Rabi model: fourth level of a sector

A doublet (σz = ±1, σ₊ = σ₋† = |↑⟩⟨↓|) couples to an untruncated oscillator a. In units of a's quantum,
H = a†a + 0.25σz + 0.4(a + a†)(σ₊ + σ₋).
Enclose the fourth-lowest eigenvalue E among the states that H connects to |0,↓⟩ (no quanta).

Bounds are rounded outwards (lower ones down, upper ones up). Gaps come from the printed numbers.

aσ₊ annihilates |0,↓⟩, and a†σ₊ and a†σ₋ alternately generate |0,↓⟩, |1,↑⟩, |2,↓⟩, |3,↑⟩, |4,↓⟩, …. In this chain d(n) = ⟨n|H|n⟩ and β(n) = ⟨n−1|H|n⟩², counting sites from 0.
|2j,↓⟩: d(2j) = 2j − 0.25, β(2j) = 0.16(2j).
|2j+1,↑⟩: d(2j+1) = (2j+1) + 0.25 = 2j + 1.25, β(2j+1) = 0.16(2j+1).
Thus d = −0.25, 1.25, 1.75, 3.25, 3.75, 5.25, 5.75, 7.25, … and β = 0, 0.16, 0.32, 0.48, 0.64, 0.8, 0.96, 1.12, ….

For any weight q > 0, a link can lower the energy by at most qψ(n)² + (β/q)ψ(n−1)², by a completed square. So H ≥ diag R, with R(n) = d(n) − q(n) − β(n+1)/q(n+1) and q(0) = 0. For the tail, q(2j) = 0.4(2j) and q(2j+1) = 0.4(2j+1) give
R(2j) = 2j − 0.25 − 0.4(2j) − 0.4 = 1.2j − 0.65,
R(2j+1) = 2j + 1.25 − 0.4(2j+1) − 0.4 = 1.2j + 0.45.
Beyond site 7, R(n) ≥ R(8) = 4.15 ≥ x = 2.773, so there the pivots of H − x, eliminated inwards by p(n) = d(n) − x − β(n+1)/p(n+1), are at least q(n). From q(8) = 3.2, rounding down:
p(7): 4.477 − 1.28/3.2 → 4.077
p(6): 2.977 − 1.12/4.077 → 2.702
p(5): 2.477 − 0.96/2.702 → 2.121
p(4): 0.977 − 0.8/2.121 → 0.599
p(3): 0.477 − 0.64/0.599 → −0.592
p(2): −1.023 + 0.48/0.592 → −0.213
p(1): −1.523 + 0.32/0.213 → −0.021
p(0): −3.023 + 0.16/0.021 → 4.596
With three negative pivots, Sylvester's law of inertia allows at most three levels below x, so E ≥ 2.773.

Cutting the chain after site 7 can only raise each level (Ritz). At x = 2.776, rounding up:
p(7): 4.474 → 4.474
p(6): 2.974 − 1.12/4.474 → 2.724
p(5): 2.474 − 0.96/2.724 → 2.122
p(4): 0.974 − 0.8/2.122 → 0.597
p(3): 0.474 − 0.64/0.597 → −0.598
p(2): −1.026 + 0.48/0.598 → −0.223
p(1): −1.526 + 0.32/0.223 → −0.091
p(0): −3.026 + 0.16/0.091 → −1.267
Four are negative, so E < 2.776.

Likewise, with more digits and enough sites to converge, for levels 1 to 5:
level | uncoupled | lower | upper
1 | −0.25 | −0.3605 | −0.3604
2 | 1.25 | 0.8876 | 0.8877
3 | 1.75 | 1.8629 | 1.8630
4 | 3.25 | 2.7746 | 2.7747
5 | 3.75 | 3.9338 | 3.9339
Levels 3 and 4 stay at least 0.911 apart.

Levels 3 to 5 have the mean spacing D ≈ 1.04. Each row is a separate certificate, whose pivots keep more digits than the worked ones.
last site kept | lower (pivots) | upper (chain cut there) | gap/D | time
3 | 1.75 (tail) | 3.55 | 1.7 | 2 ms
4 | 2.76 | 2.95 | 0.18 | 3 ms
5 | 2.770 | 2.800 | 0.029 | 3 ms
7 | 2.77457 | 2.77483 | 2.5e-4 | 3 ms
8 | 2.774654 | 2.774670 | 1.5e-5 | 4 ms
10 | 2.774661190 | 2.774661210 | 1.9e-8 | 5 ms
(tail): set by the least R further out.

The uncertified eigenvector's largest weights are 45% on |4,↓⟩, 25% on |3,↑⟩ and 18% on |2,↓⟩, with ⟨a†a⟩ ≈ 3.40 and ⟨σz⟩ ≈ −0.285.